Four spin-½ fermions on Haldane's sphere at 2l = 5 with Gaussian repulsion in graphene's n = 1 level, total spin 0

N = 4 spin-½ fermions share the 6 orbitals of one Landau level on a sphere, a finite shell with l = 5/2. That is the value 2l = (3/2) N − 1 of the singlet ν = 2/3 state. With n_m the number of pairs of angular momentum 2l − m (spin triplets for odd m, singlets otherwise), and Haldane's pseudopotentials V_m as coefficients,
H = 0.38 n₀ + 0.264 n₁ + 0.183 n₂ + 0.128 n₃ + 0.094 n₄ + 0.078 n₅.
These are the rounded values for exp(−r²/2) in graphene's n = 1 level (equal parts of n = 0 and n = 1), with r the chord in magnetic lengths ℓ and radius √2. There is no neutralizing background. Bound the lowest energy E with total spin S = 0.

Bounds are rounded outwards (lower ones down, upper ones up), and the certificate's constant down. Gaps come from the printed numbers, and the shares of the excess are rounded to sum to 100%.

The 6 numbers n_m ≥ 0 sum to 6, of which S(S + 1)/2 + 3N(N − 2)/8 = 3 are triplets. Spread evenly over the pair states they give 1.4392, the mean energy of all 105 states with S = S_z = 0. The best S = 0 vector in 29 occupation states (8 ms) gives E ≤ 1.0938. Gaps to the upper bound are given as shares of the 0.3454 gained below that mean.

Minimizing ⟨H⟩ over mean n_m, under conditions that every state obeys, bounds E from below. The rank-k density multipole has the square G_k = 4 + 2 Σ R_k(m) n_m ≥ 0, where the 6j symbol in R_k(m) = 6(−1)^m{5/2 5/2 5−m; 5/2 5/2 k} makes it a polynomial in x = (5 − m)(6 − m)/17.5 − 1: R₁ = x, R₂ = (105 x² + 6 x − 35)/64. The spin density gives G′_k = 12 + 2 (Σ_triplet − 3 Σ_singlet) R_k n_m ≥ 0.
With G₁ alone, the minimum 1.0884 has n₁ = 8/7, n₂ = 3 and n₃ = 13/7, where R₁ ≈ 0.143, −0.314, −0.657 and G₁ = 0.
Each row gives the bound, and the multipole that its minimum violates most (relative to its constant term), both from unrounded n_m.
conditions | E ≥ | gap | worst multipole | time
G_k, k ≤ 1 | 1.0884 | 1.6% | all ≥ 0 | <1 ms
all G_k, G′_k | 1.0884 | 1.6% | all ≥ 0 | <1 ms
Onsager's choice, subtracting the potential's own multipole expansion, gives 1.0792 (gap 4.2%).

A rounded certificate for the full linear program subtracts
0.085 G₁ + 0.0033 (triplets − 3)
from H, leaving the constant −0.33010 and pair energies ≥ 0.23641. So E ≥ 6·0.23641 − 0.33010 ≥ 1.0883. The best trial state's excess of 0.0055 over that sits, by unrounded values, in n₅ (57%), n₄ (37%) and n₀ (5%), with the other 1% in smaller terms. The unrounded certificate, which isn't printed, proves the stronger 1.0884.

For cubic O, O†O + OO† has no three-body part, so it constrains the n_m too. Its positivity for O = a†a†a† (T1: 10 blocks up to 2×2, 10 ms) leaves the bound as it is. Adding O = a†a†a (T2: 15 blocks up to 6×6, 20 ms) gives 1.0918 (gap 0.58%). In all, 1.0918 ≤ E ≤ 1.0938, with the lower bound from the run with T2, whose own certificate isn't printed.

The mean n_m at each optimum, and the structure factor from all the unrounded n_m (uncertified):
m | x | spread evenly | linear program | + T1, T2 | best trial
0 | 0.71 | 1.57 | 0 | 0.00 | 0.01
1 | 0.14 | 1.80 | 1.14 | 1.44 | 1.46
2 | −0.31 | 1.00 | 3.00 | 2.60 | 2.74
3 | −0.66 | 1.00 | 1.86 | 1.54 | 1.16
4 | −0.89 | 0.43 | 0 | 0.40 | 0.25
5 | −1.00 | 0.20 | 0 | 0.02 | 0.37
G_k/4 for k = 1, …, 5, linear program: 0, 0.19, 1.69, 1.12, 0.83.
+ T1, T2: 0.00, 0.32, 1.41, 1.06, 0.99.
Best trial: 0.00, 0.39, 1.20, 1.38, 0.84.

The same conditions, spin by spin:
S | E ≥ | E ≤
0 | 1.0918 | 1.0938
1 | 1.0932 | 1.1178
2 | 1.1008 | 1.1094
The ground state must have S = 0 or 1. A Zeeman term −B S_z forces S = 2 when B > 0.0162, and can't when 0 ≤ B < 0.0035.